Handy–Bessis bounds for the well 0.25x⁴ + 8x²

A particle on the whole line has H = p² + V, with V = 0.25x⁴ + 8x² and ħ = 2m = 1. Bound the lowest level, E₀.

Bounds, including derived ones, are rounded outwards (lower ones down, upper ones up). Widths come from the printed numbers.

The lowest state has no node, so μₜ = ∫xᵗψ dx are the moments of a positive measure. For a test function h, (H − E)h = R with
  R = −h″ + (0.25x⁴ + 8x² − E)h.
At E = E₀, ∫Rψ dx = 0. Taking h = xᵗ for even t gives
  0.25μₜ₊₄ + 8μₜ₊₂ − Eμₜ − t(t − 1)μₜ₋₂ = 0
With μ₀ = 1, in terms of E and μ₂,
  μ₄ = 4E − 32μ₂
  μ₆ = 8 − 128E + 1024μ₂ + 4Eμ₂
  μ₈ = −256 + 4096E + 16E² − 32720μ₂ − 256Eμ₂
  μ₁₀ = 8192 − 130560E − 1024E² + 1043200μ₂ + 12288Eμ₂ + 16E²μ₂
  μ₁₂ = −260352 + 4148224E + 49152E² + 64E³ − 33153024μ₂ − 523200Eμ₂ − 1536E²μ₂

Their Hankel matrix must be positive. For instance,
  μ₄ − μ₂² = 4E − 32μ₂ − μ₂² ≥ 0
  μ₂μ₆ − μ₄² = −16E² + 8μ₂ + 128Eμ₂ + 4Eμ₂² ≥ 0
Where that fails, some h has R > 0, which the integral above forbids at E₀. At E = 1.4,
  h = x⁴ − 3x² + 4
  h″ = 12x² − 6
  R = 0.25x⁸ + 7.25x⁶ − 24.4x⁴ + 24.2x² + 0.4
R is positive, with minimum 0.40 at x = 0. As h > 0 too, the local energy E + R/h exceeds E, and E₀ > 1.4 (Barta).
At E = 4,
  h = x⁶ − 5x⁴ + 10x² − 6
  h″ = 30x⁴ − 60x² + 20
  R = 0.25x¹⁰ + 6.75x⁸ − 41.5x⁶ + 68.5x⁴ − 28x² + 4
R is positive, with minimum 0.65 at x ≈ ±0.514. Here h changes sign at x ≈ ±1.00. Kept only where h < 0, so that hR < 0, the test function is a trial state of energy below E, so E₀ < 4.
The table has the best bounds found as more moments are used, each with an exactly checked h. Diagonalization guides the search for E. The interval's width is relative to the first excitation energy, E₁ − E₀ ≈ 5.75.

moments up to | largest parity block | E₀ | width | seconds
x⁴ | 2 | ≥ −0.1 | — | 0.01
x⁶ | 2 | ≥ −0.1 | — | 0.02
x⁸ | 3 | ≥ 1.8 | — | 0.02
x¹⁰ | 3 | [1.8, 3.8] | 0.35 | 0.02
x¹² | 4 | [2.62, 3.8] | 0.21 | 0.03
x¹⁴ | 4 | [2.62, 2.95] | 0.057 | 0.03
x¹⁶ | 5 | [2.818, 2.95] | 0.023 | 0.03
x²⁰ | 6 | [2.8474, 2.864] | 0.0029 | 0.04
x²⁴ | 7 | [2.85101, 2.8528] | 3.1×10⁻⁴ | 0.04
x²⁸ | 8 | [2.851389, 2.85157] | 3.1×10⁻⁵ | 0.05
x³² | 9 | [2.8514265, 2.851443] | 2.9×10⁻⁶ | 0.05
x⁴⁰ | 11 | [2.85143011, 2.85143022] | 1.9×10⁻⁸ | 0.08

Any positive factor may multiply both the measure and the test function, which changes the recursion. With moments up to x¹⁴, and factors scaled to the diagonalized state's size:

factor | E₀ | width
exp(−0.6x²) | [2.844, 2.8527] | 0.0015
exp(−1.5x²) | [2.85142995, 2.8514334] | 6.0×10⁻⁷
exp(−4x²) | ≤ 2.95 | —

With the factor exp(−1.5x²),
  R = −h″ + 6xh′ + (0.25x⁴ − x² + 3 − E)h
  0.25μₜ₊₄ − μₜ₊₂ + [3(2t + 1) − E]μₜ − t(t − 1)μₜ₋₂ = 0
At E = 2.835,
  h = x² + 13
  h′ = 2x
  h″ = 2
  R = 0.25x⁶ + 2.25x⁴ − 0.835x² + 0.145
R is positive, with minimum 0.069 at x ≈ ±0.424. Also h > 0, so E₀ > 2.835.
At E = 2.856,
  h = x⁴ − 6.5x² − 89
  h′ = 4x³ − 13x
  h″ = 12x² − 13
  R = 0.25x⁸ − 2.625x⁶ + 8.394x⁴ − 1.936x² + 0.184
R is positive, with minimum 0.068 at x ≈ ±0.350. Here h changes sign at x ≈ ±3.64, so E₀ < 2.856.

moments up to | E₀ with this factor | width | seconds
x⁴ | ≥ 1.9 | — | 0.01
x⁶ | [2.840, 3.12] | 0.049 | 0.02
x⁸ | [2.840, 2.8545] | 0.0025 | 0.02
x¹⁰ | [2.8506, 2.851469] | 1.5×10⁻⁴ | 0.02
x¹² | [2.851420, 2.851469] | 8.5×10⁻⁶ | 0.03
x¹⁴ | [2.85142995, 2.8514334] | 6.0×10⁻⁷ | 0.03
x¹⁶ | [2.85142995, 2.85143017] | 3.8×10⁻⁸ | 0.03

Together, these bounds put E₀ in [2.85143011, 2.85143017]. E₀ is concave in the coefficient of x² in V, with slope ⟨x²⟩. The same method gives E₀ ≥ 2.7451065 at 7.4 and E₀ ≥ 2.9540136 at 8.6. The chords to E₀ ≤ 2.85143017 at 8 put ⟨x²⟩ in [0.1709, 0.1773], and diagonalization gives 0.1740.

Perturbation theory about the oscillator 9x², whose lowest state is exp(−1.5x²), multiplies that state by 1 + h₁ + h₂ + …, with
  h₁ = (7x² − x⁴)/96
  h₂ = (220x² + 367x⁴ − 118x⁶ + 9x⁸)/165888
Its partial sums, of the terms as rounded, compare with the best bounds on E₀ as follows.

order | energy term | sum | (sum − nearer bound)/(E₁ − E₀)
0 and 1 | 137/48 ≈ 2.854166667 | 2.854166667 | 4.8×10⁻⁴
2 | −55/20736 ≈ −0.002652392 | 2.851514275 | 1.5×10⁻⁵
3 | −1/12288 ≈ −0.000081380 | 2.851432895 | 4.7×10⁻⁷
4 | ≈ −0.000002674 | 2.851430221 | 8.9×10⁻⁹
5 | ≈ −0.000000084 | 2.851430137 | inside the bounds
6 | ≈ −0.000000002 | 2.851430135 | inside the bounds

Let E* be the lowest level for odd states. With test functions x exp(−1.5x²) h,
  R = −h″ + (6x − 2x⁻¹)h′ + (0.25x⁴ − x² + 9 − E)h
  0.25μₜ₊₄ − μₜ₊₂ + [3(2t + 3) − E]μₜ − t(t + 1)μₜ₋₂ = 0
  μ₄ = −36 + 4E + 4μ₂
  μ₆ = −120 + 16E − 68μ₂ + 4Eμ₂
  μ₈ = 4272 − 608E + 16E² − 720μ₂ + 32Eμ₂
At E = 8.55,
  h = x² + 16
  h′ = 2x
  h″ = 2
  R = 0.25x⁶ + 3x⁴ − 3.55x² + 1.2
R is positive, with minimum 0.20 at x ≈ ±0.744. Also h > 0, so E* > 8.55.
At E = 8.607,
  h = x⁴ − 6.1x² − 90
  h′ = 4x³ − 12.2x
  h″ = 12x² − 12.2
  R = 0.25x⁸ − 2.525x⁶ + 7.993x⁴ − 5.5973x² + 1.23
R is positive, with minimum 0.11 at x ≈ ±0.659. Here h changes sign at x ≈ ±3.61, so E* < 8.607.
Moments up to x¹⁶ put E* in [8.5991209, 8.59912249], and E* − E₀ in [5.74769073, 5.74769238].